Rydberg blockade on a 14-site patch of the square lattice, at detuning Δ = 0

14 atoms sit on a square grid of spacing 1 (dots are empty):
  1  2  .  .
  3  4  .  .
  5  6  7  8
  9 10 11 12
  . 13 14  .
A radius of 1.6 blockades 34 pairs. No such pair may be doubly excited. In units of half the Rabi frequency, H = −Σ σˣᵢ − Δk on the allowed configurations, where k counts excited atoms and Δ = 0. Bound the lowest energy E₀.

Bounds, including those on Hψ/ψ, ⟨k⟩ and the cliques' levels, are rounded outwards (lower ones down, upper ones up). Widths come from the printed bounds.

Keeping the blockade only inside the cliques {1,2,3,4}, {5,6,9,10}, {7,8,11,12}, {13,14} enlarges the space, which can only lower the energy. Each clique is then a superatom whose drive grows as √size, with lowest level −√4 = −2 and −√2 > −1.415, so E₀ ≥ −3×2 − 1.415 = −7.415.

Off-diagonal elements are ≤ 0, so E₀ ≥ min Hψ/ψ for any ψ > 0 (Barta). The N(k) configurations with k excitations leave at most F(k) atoms free to be excited. Take ψ = 0.55ᵏ. Then Hψ/ψ (last column) is lowest for an excited set that leaves the most free:
k | N | such a set | its free atoms | F | −k/0.55 − 0.55F ≥
0 | 1 | {} | {1…14} | 14 | −7.7
1 | 14 | {1} | {5…14} | 10 | −7.32
2 | 57 | {8,14} | {1…6,9} | 7 | −7.49
3 | 75 | {8,9,14} | {1,2,3,4} | 4 | −7.66
4 | 23 | {1,5,7,13} | {} | 0 | −7.28
So this ψ gives E₀ ≥ −7.70. From above, ψ = 0.5ᵏ weights the rows by N×0.25ᵏ ≈ 1, 3.50, 3.56, 1.17, 0.0898. The unrounded weights give ⟨k⟩ ≥ 1.555, so E₀ ≤ −(2/0.5)⟨k⟩ ≤ −6.22.

Now let ψ be any function of k. Barta gives E₀ ≥ −7.49 if every ratio r(k) = ψ(k+1)/ψ(k) has F(k)r(k) ≤ 7.49 − k/r(k−1). Rounding each down:
  r(0) = 7.49/14 → 0.535
  r(1) = (7.49 − 1/0.535)/10 → 0.562
  r(2) = (7.49 − 2/0.562)/7 → 0.561
  r(3) = (7.49 − 3/0.561)/4 → 0.535
and finally 7.49 − 4/0.535 ≈ 0.013 ≥ 0. This is a tridiagonal eigenproblem with squared off-diagonals (k+1)F(k) = 14, 20, 21, 16. Rayleigh's upper bound replaces F(k) by its mean (k+1)N(k+1)/N(k), giving 14, 2²×57/14 ≈ 16.3, 3²×75/57 ≈ 11.8, 4²×23/75 ≈ 4.91.

Or each excited atom brings its own factor:
atoms | neighbours | factor | true occupation ≈
1, 2 | 1: {2,3,4} | 0.53 | 0.18
8 | 8: {7,11,12} | 0.55 | 0.22
9 | 9: {5,6,10,13} | 0.59 | 0.14
12 | 12: {7,8,11,14} | 0.55 | 0.10
13 | 13: {9,10,11,14} | 0.64 | 0.16
14 | 14: {10,11,12,13} | 0.64 | 0.19
3 | 3: {1,2,4,5,6} | 0.47 | 0.07
5 | 5: {3,4,6,9,10} | 0.53 | 0.15
4 | 4: {1,2,3,5,6,7} | 0.47 | 0.05
7 | 7: {4,6,8,10,11,12} | 0.55 | 0.10
6 | 6: {3,4,5,7,9,10,11} | 0.53 | 0.08
10 | 10: {5,6,7,9,11,13,14} | 0.31 | 0.04
11 | 11: {6,7,8,10,12,13,14} | 0.3 | 0.03
Of the 170 configurations, none is worse than the first of these three:
  {4,8,9,14} excited, none free: −1/0.47 − 1/0.55 − 1/0.59 − 1/0.64 ≥ −7.204
  {3,8,9,14} excited, none free: −1/0.47 − 1/0.55 − 1/0.59 − 1/0.64 ≥ −7.204
  {3,7,9,14} excited, none free: −1/0.47 − 1/0.55 − 1/0.59 − 1/0.64 ≥ −7.204
So E₀ ≥ −7.204, against −7.70 with one factor.

Barta's and Rayleigh's bounds, each optimized separately, with parameters counted after symmetry and widths relative to the 6.3847 that driving provably gains:
  ψ(k), from the two tridiagonal eigenvalues (4 parameters): [−7.4866, −6.2422], 19%
  a factor per excited atom (13 parameters): [−7.1794, −6.3604], 13%
  × a function of k (16 parameters): [−6.8680, −6.3680], 7.8%
  × a factor per free atom (27 parameters): [−6.4593, −6.3838], 1.2%
  × pair factors at distance 2 in the blockade graph (51 parameters): [−6.4249, −6.3842], 0.64%
  eigenvector (all 170 configurations): [−6.3848, −6.3847]

Eigenvectors also give E₀ ≥ −5.9837 at Δ = −0.25 and −6.8245 at 0.25. By concavity in Δ, the ground state's ⟨k⟩ lies between 4(6.3847 − 5.9837) = 1.604 and 4(6.8245 − 6.3847) = 1.7592.